The mixture A₂BC in a three-dimensional trap, with Coulomb forces

Two bosons A of mass 6, one particle B of mass 6 and one particle C of mass 1 move in ℝ³, each with p²/2m + ½mx² (ħ = ω = 1). A pair at distance r has V = 0.5/r for AA, V = 1.5/r for AB, V = 1/r for AC and V = 3/r for BC. E is the ground-state energy.

Bounds, including those on the pairs' levels, are rounded outwards (lower ones down, upper ones up). The gap and its percentage come from the printed numbers.

The total mass is 12 + 6 + 1 = 19. Post's identity makes H − 3/2 a sum of pair terms ½wp² + ½kr² + V, with k = mm′/19 and w = (m + m′)²/(19mm′). Bazley's projection certifies their levels.
pair | number | k | w | √(wk) | first order | level ≥
AA | 1 | 36/19 | 4/19 | 0.6316 | 0.9474 + 0.9772 | 1.7817
AB | 2 | 36/19 | 4/19 | 0.6316 | 0.9474 + 2.9316 | 3.0060
AC | 2 | 6/19 | 49/114 | 0.3684 | 0.5526 + 1.0447 | 1.3636
BC | 1 | 6/19 | 49/114 | 0.3684 | 0.5526 + 3.1340 | 2.4538
So E ≥ 1.5 + 1.7817 + 2 × 3.0060 + 2 × 1.3636 + 2.4538 = 14.4747.

The internal kinetic energy of A₂ can be reshared, since any normalized mix of pᵢ − P/N, pⱼ − P′/N′ and two species' relative momentum is conjugate to r, with P and P′ their total momenta. A share s from N bosons of total mass M gives like pairs w = 4s/M, and n unlike pairs √w = Σ√(s(N − 1)²/Mn) + √((M + M′)²/19MM′n). A gives 0.697 (was 12/19) to AA, 0.256 (was 6/19) to AB and 0.047 (was 1/19) to AC (0.69 s to optimize).
pair | w, rounded down | √(wk) | first order | level ≥
AA | 0.697 × 1/3 ≥ 0.23233 | 0.66348 | 0.9952 + 0.9534 | 1.8170
AB | [√(0.256 × 1/24) + √(9/76)]² ≥ 0.20016 | 0.6158 | 0.9237 + 2.9689 | 2.9909
AC | [√(0.047 × 1/24) + √(169/456)]² ≥ 0.42645 | 0.3670 | 0.5505 + 1.0467 | 1.3621
BC | 49/114 ≥ 0.42982 | 0.3684 | 0.5526 + 3.1340 | 2.4538
Now E ≥ 1.5 + 1.8170 + 2 × 2.9909 + 2 × 1.3621 + 2.4538 = 14.4768.

From above take exp(−½Σar²), with a = 1.4 for AA, 0.77 for AB, 0.22 for AC and −0.032 for BC. A pair has ⟨r²⟩ = (3/2)R and ⟨1/r⟩ = 2/√(πR), where R is its resistance in a network of conductances a. Modes within A have stiffness 2 × 1.4 + 1 × 0.77 + 1 × 0.22 = 3.79. Energies are rounded up.
pair | R | (3/4)a(1/m + 1/m′) | (3/4)kR | ⟨V⟩ | all such pairs
AA | 2/3.79 ≈ 0.5277 | 0.3500 | 0.7499 | 0.7767 | 1.8766
AB | (1/2)/3.79 + 1/1.5055 ≈ 0.79616 | 0.1925 | 1.1314 | 1.8970 | 6.4418
AC | (1/2)/3.79 + 1/0.4073 ≈ 2.587 | 0.1925 | 0.6128 | 0.7016 | 3.0138
BC | 1/0.31022 ≈ 3.2235 | −0.0280 | 0.7635 | 1.8855 | 2.6210
With the centre of mass, E ≤ 15.4532.

So 14.4768 ≤ E ≤ 15.4532. The gap 0.9764 is 12% of the trial state's Σ|⟨V⟩| = 7.86, and resharing gained little. Gaussians of the unrounded widths overshoot the reshared levels by totals of 0.0398 for AA, 0.4521 for AB, 0.1519 for AC and 0.2952 for BC, leaving 0.0374 for the trial state's extra kinetic energy and rounding.

Scaling every V gives:
V for AB | A's share to AB | Post | reshared | upper
0.3/r | 0.258 | 8.167 | 8.169 | 8.261
6/r | 0.297 | 29.865 | 29.865 | 34.054